Squares of differential operators for a position-dependent mass

(a) On the line, with p = −i d/dx, let H = px²p + p² + (1/2)x⁴ − x². Enclose E₀, the infimum of ⟨H⟩.
(b) As in (a), with H = px²p + p² + 4x⁴ − x².

Bounds are rounded outwards (lower ones down, upper ones up). Gaps and percentages come from the rounded numbers as printed.

(a) H is real, so take ψ real. Products are reduced by parts: ∫fψψ′ = −½∫f′ψ².

The squares
  (1/2)‖x²ψ − (5/4)ψ‖² = ⟨(1/2)x⁴ − (5/4)x² + 25/32⟩
  ‖xψ′‖² = ⟨px²p⟩
  ‖ψ′ + (1/2)xψ‖² = ⟨p² + (1/4)x² − 1/2⟩
add up to ⟨H + 9/32⟩, so E₀ ≥ −9/32 > −0.282.

Mixing xψ′ into the squares does better:
  (1/2)‖x²ψ + (7/5)xψ′ + (7/40)ψ‖² = ⟨(49/50)px²p + (1/2)x⁴ − (77/40)x² − 343/3200⟩
  (1/50)‖xψ′ + (3/4)ψ‖² = ⟨(1/50)px²p − 3/800⟩
  ‖ψ′ + (19/20)xψ‖² = ⟨p² + (361/400)x² − 19/20⟩
  (9/400)‖xψ‖² = ⟨(9/400)x²⟩
These add up to ⟨H − 679/640⟩, so E₀ ≥ 679/640 > 1.060.

The state e^(−2x²/5) has ⟨px²p⟩ = 3/4, ⟨p²⟩ = 2/5, ⟨x⁴⟩ = 75/64 and ⟨x²⟩ = 5/8, so E₀ ≤ 3/4 + 2/5 + 75/128 − 5/8 = 711/640 < 1.111.

So 1.060 ≤ E₀ ≤ 1.111, a gap of 4.6% of the height above the least value of H's Weyl symbol (1.10). Numerically (uncertified) E₀ ≈ 1.0978. On the same scale the lower bounds −0.282 and 1.060 miss it by 125% and 3.4%, and the upper by 1.2%.

(b) The squares
  4‖x²ψ − (5/12)ψ‖² = ⟨4x⁴ − (10/3)x² + 25/36⟩
  ‖xψ′‖² = ⟨px²p⟩
  ‖ψ′ + (3/2)xψ‖² = ⟨p² + (9/4)x² − 3/2⟩
  (1/12)‖xψ‖² = ⟨(1/12)x²⟩
add up to ⟨H − 29/36⟩, so E₀ ≥ 29/36 > 0.805.

Mixing xψ′ into the squares does better:
  4‖x²ψ + (1/2)xψ′‖² = ⟨px²p + 4x⁴ − 6x²⟩
  ‖ψ′ + (11/5)xψ‖² = ⟨p² + (121/25)x² − 11/5⟩
  (4/25)‖xψ‖² = ⟨(4/25)x²⟩
These add up to ⟨H − 11/5⟩, so E₀ ≥ 11/5 = 2.2.

The state e^(−x²) has ⟨px²p⟩ = 3/4, ⟨p²⟩ = 1, ⟨x⁴⟩ = 3/16 and ⟨x²⟩ = 1/4, so E₀ ≤ 3/4 + 1 + 3/4 − 1/4 = 9/4 = 2.25.

So 2.200 ≤ E₀ ≤ 2.250, a gap of 2.8% of the height above the least value of H's Weyl symbol (1.80). Numerically (uncertified) E₀ ≈ 2.2407. On the same scale the lower bounds 0.805 and 2.200 miss it by 80% and 2.3%, and the upper by 0.52%.